Bounds on Li₂He⁶⁺ (line, R = 1 bohr) carried over from other molecules

Two electrons move in the continuum around fixed nuclei: Li(1), Li(2) and He lie on a line in that order, with spacing R, where R = 1. In atomic units Ĥ = h₁ + h₂ + 1/r₁₂, with h = −∇²/2 − 3/r_Li(1) − 3/r_Li(2) − 2/r_He. Energies omit the nuclear repulsion, 6/1 + 9/1 + 6/2 = 18. The point group is C∞v, of whose rotations about the z axis only multiples of 45° are used to sort the states. How well do certified results for other charges and sizes bound the energy E of its lowest singlet and triplet, with no new integral?

Bounds are rounded outwards (lower ones down, upper ones up), with L/κ and its weighted sum rounded down and the cost of missing charge up. Percentages come from the printed numbers.

Let another molecule have the certified lower bound L, and fit on some of these centres when enlarged κ times. Scaling gives κT − ΣZ/r + 1/r₁₂ ≥ L/κ with its charges Z, where T is the kinetic energy. From a library of solved molecules of comparable charge and size, a linear program picks some, with weights w that use no more repulsion than Ĥ has (Σw ≤ 1), and leave a share t = 1 − Σwκ ≥ 0 of T. If charges totalling z are missing once w is rounded down, they and tT are bounded like a hydrogenic atom, which costs z²/t for singlets and 5z²/(8t) for triplets. Then E is at least Σ wL/κ less that cost. Each row names a molecule, its charges and the centres that it is put on, and κ is the first two centres' distance here over that in the molecule (rounded up if irrational).

singlets of diatomics | L | κ | Z at Li(1) | Z at Li(2) | Z at He | L/κ | w
Li₂⁴⁺ (3, 3) on Li(2), He | −13.512 | 1/1.25 = 0.8 | 0 | 3 | 3 | −16.890 | 1/3
Be₂⁶⁺ (4, 4) on Li(1), Li(2) | −23.854 | 1/1 = 1 | 4 | 4 | 0 | −23.854 | 0.5
C₂¹⁰⁺ (6, 6) on Li(1), He | −44.857 | 2/1.25 = 1.6 | 6 | 0 | 6 | −28.036 | 1/24
C₂¹⁰⁺ (6, 6) on Li(1), He | −43.354 | 2/1.5 = 4/3 | 6 | 0 | 6 | −32.516 | 0.125
weighted sum |  | 1 | 3 | 3 | 2 | −22.7897 | 1

No charge is missing, so E ≥ −22.7897.

singlets of up to three centres | L | κ | Z at Li(1) | Z at Li(2) | Z at He | L/κ | w
He₂H³⁺ (2, 2, 1) on Li(1), Li(2), He | −8.087 | 1/1.25 = 0.8 | 2 | 2 | 1 | −10.109 | 5/13
He₃⁴⁺ (2, 2, 2) on Li(1), Li(2), He | −7.305 | 1/2 = 0.5 | 2 | 2 | 2 | −14.610 | 1/13
Li₂H⁵⁺ (3, 3, 1) on Li(1), Li(2), He | −16.403 | 1/1 = 1 | 3 | 3 | 1 | −16.403 | 1/13
Be₂Li⁹⁺ (4, 4, 3) on Li(1), Li(2), He | −32.273 | 1/0.8 = 1.25 | 4 | 4 | 3 | −25.819 | 6/13
weighted sum |  | 1 | 3 | 3 | 2 | −18.1902 | 1

No charge is missing, so E ≥ −18.1902. From above, the library's best singlet trial function for this shape, that of Be₂Li⁹⁺ (4, 4, 3) on Li(1), Li(2), He, with κ = 1.25, has T ≤ 14.154, 1/r₁₂ ≤ 1.872 and Σ1/r ≥ 3.995 at Li(1), 6.373 at Li(2) and 2.274 at He, so E ≤ 14.154/1.25² + (1.872 − 3·3.995 − 3·6.373 − 2·2.274)/1.25 ≤ −17.965.

triplets of diatomics | L | κ | Z at Li(1) | Z at Li(2) | Z at He | L/κ | w
LiHe³⁺ (3, 2) on Li(2), He | −9.062 | 1/1.5 = 2/3 | 0 | 3 | 2 | −13.593 | 0.25
Be₂⁶⁺ (4, 4) on Li(1), Li(2) | −22.842 | 1/1 = 1 | 4 | 4 | 0 | −22.842 | 0.468
Be₂⁶⁺ (4, 4) on Li(2), He | −22.842 | 1/1 = 1 | 0 | 4 | 4 | −22.842 | 0.093
C₂¹⁰⁺ (6, 6) on Li(1), He | −44.837 | 2/1.25 = 1.6 | 6 | 0 | 6 | −28.024 | 0.078
C₂¹⁰⁺ (6, 6) on Li(1), He | −43.352 | 2/1.5 = 4/3 | 6 | 0 | 6 | −32.514 | 0.109
weighted sum |  | 0.9978 | 2.994 | 2.994 | 1.994 | −21.9426 | 0.998

With z = 0.006 + 0.006 + 0.006 and t = 0.0022, E ≥ −21.9426 − 0.0921 = −22.0347.

triplets of up to three centres | L | κ | Z at Li(1) | Z at Li(2) | Z at He | L/κ | w
He₂H³⁺ (2, 2, 1) on Li(1), Li(2), He | −7.321 | 1/1.25 = 0.8 | 2 | 2 | 1 | −9.152 | 5/13
He₃⁴⁺ (2, 2, 2) on Li(1), Li(2), He | −7.153 | 1/2 = 0.5 | 2 | 2 | 2 | −14.306 | 1/13
Li₂H⁵⁺ (3, 3, 1) on Li(1), Li(2), He | −15.087 | 1/1 = 1 | 3 | 3 | 1 | −15.087 | 1/13
Be₂Li⁹⁺ (4, 4, 3) on Li(1), Li(2), He | −30.090 | 1/0.8 = 1.25 | 4 | 4 | 3 | −24.072 | 6/13
weighted sum |  | 1 | 3 | 3 | 2 | −16.8912 | 1

No charge is missing, so E ≥ −16.8912. From above, the library's best triplet trial function for this shape, that of Be₂Li⁹⁺ (4, 4, 3) on Li(1), Li(2), He, with κ = 1.25, has T ≤ 17.137, 1/r₁₂ ≤ 1.140 and Σ1/r ≥ 5.150 at Li(1), 5.240 at Li(2) and 2.267 at He, so E ≤ 17.137/1.25² + (1.140 − 3·5.150 − 3·5.240 − 2·2.267)/1.25 ≤ −16.683.

Solving this system directly shows the losses. In brackets is each bound's distance from the direct upper bound, relative to the ionization energy (the ion's ground energy, from a separate trial function, less this level's upper bound: −9.775 + 18.026 = 8.251 for ¹Σ⁺, −9.775 + 16.729 = 6.954 for ³Σ⁺):

spin | direct enclosure | direct, without electron repulsion | carried lower bounds | carried upper bound
singlet | [−18.026528, −18.026410] | −19.568 (19%) | −22.7897 (58%), −18.1902 (2.0%) | −17.965 (0.74%)
triplet | [−16.730103, −16.729999] | −17.658 (13%) | −22.0347 (76%), −16.8912 (2.3%) | −16.683 (0.68%)

The carried bounds alone put the triplet at least 1.0738 above the singlet.